Frustrating spins 1 on a pair of edge-sharing tetrahedra

All 6 sites have spin s = 1. H = Σ J Sᵢ·Sⱼ over 11 bonds:
J = 1 on 1–4, 1–5, 2–4, 2–5, 3–4, 5–6
J = x on 1–2, 1–3, 1–6, 2–3, 2–6
As x rises from 0, bound the first point x* at which the ground state's total spin changes.

Bounds are rounded outwards (lower ones down, upper ones up), and the intercepts and slopes of the states' lines are rounded up. Percentages come from the printed bounds.

Write H = A + xB. For x ≤ 0, Lieb–Mattis applies to the sublattices {1,2,3,6} and {4,5}, of spins 4×1 = 4 and 2×1 = 2, so S = 2. Let E be the lowest energy with S = 2, and F that of the other 6 sectors. Certified diagonalization (<0.1 s) gives, at x = 0:
S | multiplets | energy ≥ | slope ⟨B⟩ ≤
0 | 15 | −6.395 | 0.623
1 | 36 | −7.185 | 2.721
2 | 40 | −7.884 | 4.766
3 | 29 | −5.610 | 4.691
4 | 15 | −2.584 | 4.643
5 | 5 | 1.267 | 4.733
The one sector left out has energy ≥ 5.999.

Split B into solvable pieces, with S(…) summing spins:
  0.5 S(1,2)·S(3,6) ≥ −0.5×2×(2 + 1) = −3
  0.25 S(1,2,3)² ≥ 0; likewise S(1,2,6)²
Pairs in several pieces get their full J: 2×0.5 = 1 on 1–2, 1–3 (and pairs equivalent by symmetry). Subtract the squares' s(s+1) terms, 1.5×2 = 3. So B ≥ −3 − 3 = −6. By Weyl, F ≥ −7.185 − 6x while E's state at x = 0 gives E ≤ −7.883 + 4.766x, so x* ≥ 0.698/10.766 ≥ 0.0648.

E and F are concave, so they lie above their chords and below their states' lines ⟨A⟩ + x⟨B⟩. The spin holds while one of E's lines is under F's chords, and has changed once one of F's lines is under E's chords. A coarse scan first finds the spin changed at x = 0.5, so start there.
x = 0.5: E ≥ −5.653 with line −7.144 + 2.986x, and F ≥ −6.288 (S = 0) with line −6.024 − 0.524x.
  −7.883 + 4.766x minus F's chord is −0.698 at 0 and 0.788 at 0.5, so x* ≥ 0.5×0.698/1.486 ≥ 0.23.
  −6.024 − 0.524x minus E's chord is 1.86 at 0 and −0.633 at 0.5, so x* ≤ 0.5×1.86/2.493 ≤ 0.38.
x = 0.3: E ≥ −6.48 with line −7.842 + 4.542x, and F ≥ −6.393 (S = 1) with line −7.148 + 2.52x.
  [0, 0.3] is safe: at worst, at 0.3, −6.479 < −6.393.
  −7.842 + 4.542x minus F's chord is −0.0864 at 0.3 and 0.717 at 0.5, so x* ≥ 0.3 + 0.2×0.0864/0.8034 ≥ 0.321.
  −7.148 + 2.52x minus E's chord is 0.088 at 0.3 and −0.235 at 0.5, so x* ≤ 0.3 + 0.2×0.088/0.323 ≤ 0.355.
x = 0.37: E ≥ −6.167 with line −7.79 + 4.389x, and F ≥ −6.255 (S = 0) with line −6.25 − 0.01x.
  −7.842 + 4.542x minus F's chord is −0.0864 at 0.3 and 0.09354 at 0.37, so x* ≥ 0.3 + 0.07×0.0864/0.17994 ≥ 0.333.
  −7.148 + 2.52x minus E's chord is 0.088 at 0.3 and −0.0486 at 0.37, so x* ≤ 0.3 + 0.07×0.088/0.1366 ≤ 0.346.
x = 0.34: E ≥ −6.2994 with line −7.818 + 4.4667x, and F ≥ −6.2928 (S = 1) with line −7.1261 + 2.4511x.
  [0.3, 0.34] is safe: at worst, at 0.34, −6.299 < −6.293.
  −7.818 + 4.4667x minus F's chord is −0.006522 at 0.34 and 0.089679 at 0.37, so x* ≥ 0.34 + 0.03×0.006522/0.096201 ≥ 0.3420.
  −7.1261 + 2.4511x minus E's chord is 0.006674 at 0.34 and −0.052193 at 0.37, so x* ≤ 0.34 + 0.03×0.006674/0.058867 ≤ 0.3435.
x = 0.344: E ≥ −6.2816 with line −7.8149 + 4.4577x, and F ≥ −6.2831 (S = 1) with line −7.1232 + 2.4426x.
  −7.818 + 4.4667x minus F's chord is −0.006522 at 0.34 and 0.0016448 at 0.344, so x* ≥ 0.34 + 0.004×0.006522/0.0081668 ≥ 0.3431.
  −7.1232 + 2.4426x minus E's chord is 0.006684 at 0.34 and −0.0013456 at 0.344, so x* ≤ 0.34 + 0.004×0.006684/0.0080296 ≤ 0.3434.

So 0.3431 ≤ x* ≤ 0.3434. The width is 0.087% of the lower end, and Weyl's bound reached 19% of that end. To first order in x, S = 1 would cross at (−7.185 + 7.884)/(4.766 − 2.721) ≈ 0.342. Classical spins start to cant near 0.333. Further diagonalization finds a ground state with S = 1 at x = 0.345; S = 0 at x = 0.5; S = 0, 1 or 2 (tied to rounding) at x = 1; S = 2 at x = 1.5, 2, 3, 5 and 10.